Delsarte–Yudin bounds for 10 particles on the sphere S³ with the soft-core repulsion 1/(1 + (r/1.5)³)

N = 10 classical particles lie on the unit sphere in ℝ⁴, and r is the chord between two. The energy E sums 1/(1 + (r/1.5)³) over all 45 pairs, and E₀ is its minimum. Particles may coincide.

Bounds, including those on the energy's second difference in N, are rounded outwards (lower ones down, upper ones up). Gaps and the slack on the trial come from the printed bounds.

Write 1/(1 + (r/1.5)³) as f(t), with t = x·y = 1 − r²/2. The zonal polynomials of S³ are P₁ = t, P₂ = (4t² − 1)/3, P₃ = 2t³ − t, P₄ = (16t⁴ − 12t² + 1)/5, P₅ = (16t⁵ − 16t³ + 3t)/3, … By the addition theorem, each structure factor S_k = 1 + (1/5) Σ_pairs P_k(t) is a sum of squares. For h = Σ c_k P_k,
E = 50 c₀ − 5 h(1) + Σ_pairs (f − h) + 5 Σ_(k≥1) c_k S_k,
so E₀ ≥ 50 c₀ − 5 h(1) if h ≤ f and c₁, c₂, … ≥ 0. Numerically f = 0.579 + 0.374 P₁ + 0.0954 P₂ − 0.00808 P₃ − 0.0200 P₄ − 0.0115 P₅ − 0.00473 P₆ + … The negative P₃ term rules out h = f.

Linear programs find h, and interval arithmetic proves h ≤ f. The dual optimum (uncertified) gives a particle w partners at each contact point t, and its first negative S_k shows the least degree worth trying next.
degree | t (w) with w ≥ 0.01 | f(t) | lower bound | next S_k ≤ −0.002 (k ≤ 20) | seconds
1 | −0.111 (9) | 0.505 | 22.709 | S₂ = −1.9 | 0.06
2 | −1 (0.03), −0.245 (8), 1 (1) | 0.297, 0.462, 1 | 23.42285 | – | 0.05

The best of 300 descents puts the particles on 5 sites, to within r = 0.02: 5 sites holding 2. Pairs of sites lie at t = −1/4 (×10). Its S_k start 0, 0, 3.8, 2.5, 0.63, 2.2. Its verified energy gives 23.42285 ≤ E₀ ≤ 23.42288. Random positions average 26.066, so the correlation energy (the amount that the upper bound saves) is 2.643. Relative to the correlation energy, the gap is 27% at degree 1 and 0.0011% at 2.

A short certificate is exactly
h = 0.568456 + 0.35165 P₁ + 0.07989 P₂,
with h ≤ f proved on 23 subintervals. It has h(1) = 0.999996 against f(1) = 1, so E₀ ≥ 23.42282. Its slack on the trial is 6×10⁻⁵. From unrounded values, the S_k supply under 0.1% of that. The table shares out the rest, assigning the trial's pairs to the nearest local minimum of f − h.
t | P₁, P₂ | f | h | pairs | share of slack
−1 | −1, 1 | 0.296703 | 0.296696 | 0 | 0%
−0.245 | −0.245, −0.253 | 0.462066 | 0.462066 | 40 | 62.6%
1 | 1, 1 | 1.000000 | 0.999996 | 5 | 37.4%

The same h gives E₀ ≥ 0.284228N² − 0.499998N for every N.
N | lower | trial's sites × occupancy | upper
8 | 14.1906 | 8×1 | 14.2442
9 | 18.5224 | 4×2 + 1×1 | 18.6149
10 | 23.42282 | 5×2 | 23.42288
11 | 28.8916 | 5×2 + 1×1 | 28.9564
12 | 34.928 | 6×2 | 35.037
With the best bounds for 10, this puts E₀(11) − 2E₀(10) + E₀(9) between 0.56 and 0.73.

Must particles come close? If all pairs have r ≥ r₀, h ≤ f is only needed there, and degree 20 gives E ≥ 23.42339 for r₀ = 0.02. That exceeds the upper bound, so every ground state has a pair with r < 0.02.